A donor in a prolate valley

The masses along x, y and z are 1, 1 and 10. In effective atomic units H = ½p_x² + ½p_y² + 0.05p_z² − 1/r. Enclose E, the third level with L_z = m = 2 and even parity under z → −z, in the 3D continuum.

Bounds are rounded outwards (lower ones down, upper ones up). Gaps and percentages come from the printed numbers.

Lowering every inverse mass to 0.1 leaves a Coulomb level with n = 5, so E ≥ −1/(2·0.1·5²) ≥ −0.20000.

To prove E ≥ ε, show that H − ε has at most two negative eigenvalues. For a share t of the kinetic energy, write H − ε = [t(p² + λ²)/2 − 1/r] + W. The bracket is diagonal in the Sturmians, which are Coulomb functions with the common exponent λ and ⟨1/r⟩ = 1. Its entries are tλn − 1, with n = radial nodes + ℓ + 1, so only the first few are negative. W is a sum of squares ‖Xψ‖². Projecting each Xψ on a few Sturmians can only lower it, and leaves a finite matrix (Bazley–Fox).

Take t = 0.1, λ = 1.25 and ε = −0.07813, so that W = 0.45(p_x² + p_y²) + 0.000005. Drop the last term, which is positive. Let c₁ to c₉ be ψ's coefficients on (nℓ) = 3d, 4d, 5d, 5g, 6d, 6g, 7d, 7g, 7i. The bracket is nonnegative on all others, and on these it gives
  −0.625c₁² − 0.5c₂² − 0.375c₃² − 0.375c₄² − 0.25c₅² − 0.25c₆² − 0.125c₇² − 0.125c₈² − 0.125c₉².
Projected on n ≤ 6, the term in p_x² + p_y² adds
  1.440(c₁ + (31√6/192)c₂ − 0.03410c₃ + 0.2461c₄ − (√14/56)c₅ + (5√70/448)c₆ − (√14/112)c₇ + 0.03650c₈)²
  + 1.635(c₂ + 0.4656c₃ − (√42/434)c₄ − (8√21/217)c₅ + 0.2361c₆ − (4√21/217)c₇ + 0.09229c₈)²
  + 1.680(c₃ − (√3/54)c₄ + (5√6/36)c₅ − (√30/324)c₆ − (2√6/27)c₇ + 0.1982c₈)²
  + 1.510(c₄ + (6√10/145)c₆ − 0.07904c₈ + 0.4429c₉)²
  + 1.205(c₅ − (√5/45)c₆ + (2/3)c₇ − (√110/90)c₈)²
  + 0.7241(c₆ + (√22/11)c₈ − 0.1209c₉)²
  + 0.5625(c₇)²
  + 0.5625(c₈)²
  + 0.5625(c₉)².
The sum has the diagonal 0.815, 1.36, 1.66, 1.22, 1.20, 0.607, 1.04, 0.677, 0.744. Eliminating c₉ down to c₁ gives the pivots 0.744, 0.666, 0.999, 0.438, 0.655, 0.482, 0.679, 0.138, −1.23. With only one negative pivot, E ≥ −0.07813.

Now every square is projected on n ≤ N + 1 and ℓ ≤ max ℓ + 1. The upper bound is Rayleigh–Ritz's on n ≤ N, with its own λ, and both are checked in interval arithmetic.
N | max ℓ | functions | λ | t | lower | upper | gap/binding | seconds, given λ
5 | 4 | 4 | 1.3 | 0.097 | −0.082 | −0.0291 | 1.5 | 0.03
7 | 6 | 9 | 1.3 | 0.077 | −0.066 | −0.0331 | 0.93 | 0.02
9 | 8 | 16 | 1 | 0.084 | −0.0421 | −0.03444 | 0.22 | 0.02
12 | 11 | 30 | 0.8 | 0.099 | −0.0363 | −0.03500 | 0.037 | 0.03
16 | 12 | 54 | 0.8 | 0.099 | −0.03537 | −0.035175 | 0.0055 | 0.03
22 | 14 | 98 | 0.8 | 0.099 | −0.035267 | −0.035220 | 0.0013 | 0.05
30 | 17 | 168 | 0.8 | 0.099 | −0.0352477 | −0.0352350 | 3.6e-4 | 0.08
42 | 21 | 310 | 0.8 | 0.099 | −0.03524243 | −0.03524142 | 2.9e-5 | 0.2
58 | 26 | 572 | 0.8 | 0.099 | −0.035242029 | −0.035242009 | 5.7e-7 | 0.5
λ and t are only roughly tuned in each row, so a row can do worse than an earlier bound. The binding energy obeys 0.035242009 ≤ −E ≤ 0.035242029, and relative gaps use its lower end. The earlier lower bounds fall short of the best upper one by 468% (heaviest mass) and 122% (the worked projection).

At N = 42 and ε = −0.03524243, W = 0.4505(p_x² + p_y²) + 0.0005p_z² + 0.00356243. Without the term in p_x² + p_y², the bound is −0.21; without p_z², the bound is −0.035299.

Keeping only the lowest angular momenta, at N = 42 and the same λ, with t searched afresh:
max ℓ | its weight in ψ at N = 58 (uncertified) | lower | upper
2 | 0.0741 | none found | −0.0229
4 | 0.5794 | none found | −0.0297
6 | 0.2578 | none found | −0.0335
8 | 0.0682 | −0.0379 | −0.03470
10 | 0.0157 | −0.03577 | −0.03505

The best Ritz function's moments (uncertified) are ⟨1/r⟩ ≈ 0.0705, ⟨x² + y²⟩ ≈ 295, ⟨z²⟩ ≈ 45.8, ⟨p_x² + p_y²⟩ ≈ 0.0594 and ⟨p_z²⟩ ≈ 0.111.

Other levels, bounded the same way:
sector | level | lower | upper | level − E ≥ | ≤
m = 0, even in z | 1 | −0.922393 | −0.922383 | −0.887151 | −0.887140
m = 0, odd in z | 1 | −0.395371 | −0.395356 | −0.360129 | −0.360113
m = 1, even in z | 1 | −0.173774 | −0.173772 | −0.138532 | −0.138529
m = 2, even in z | 1 | −0.069474 | −0.069472 | −0.034232 | −0.034229

Varying the mass along z:
mass along z | binding at least | at most
3 | 0.028799 | 0.028800
7 | 0.033582 | 0.033584
10 | 0.035242 | 0.035243
14 | 0.037707 | 0.037711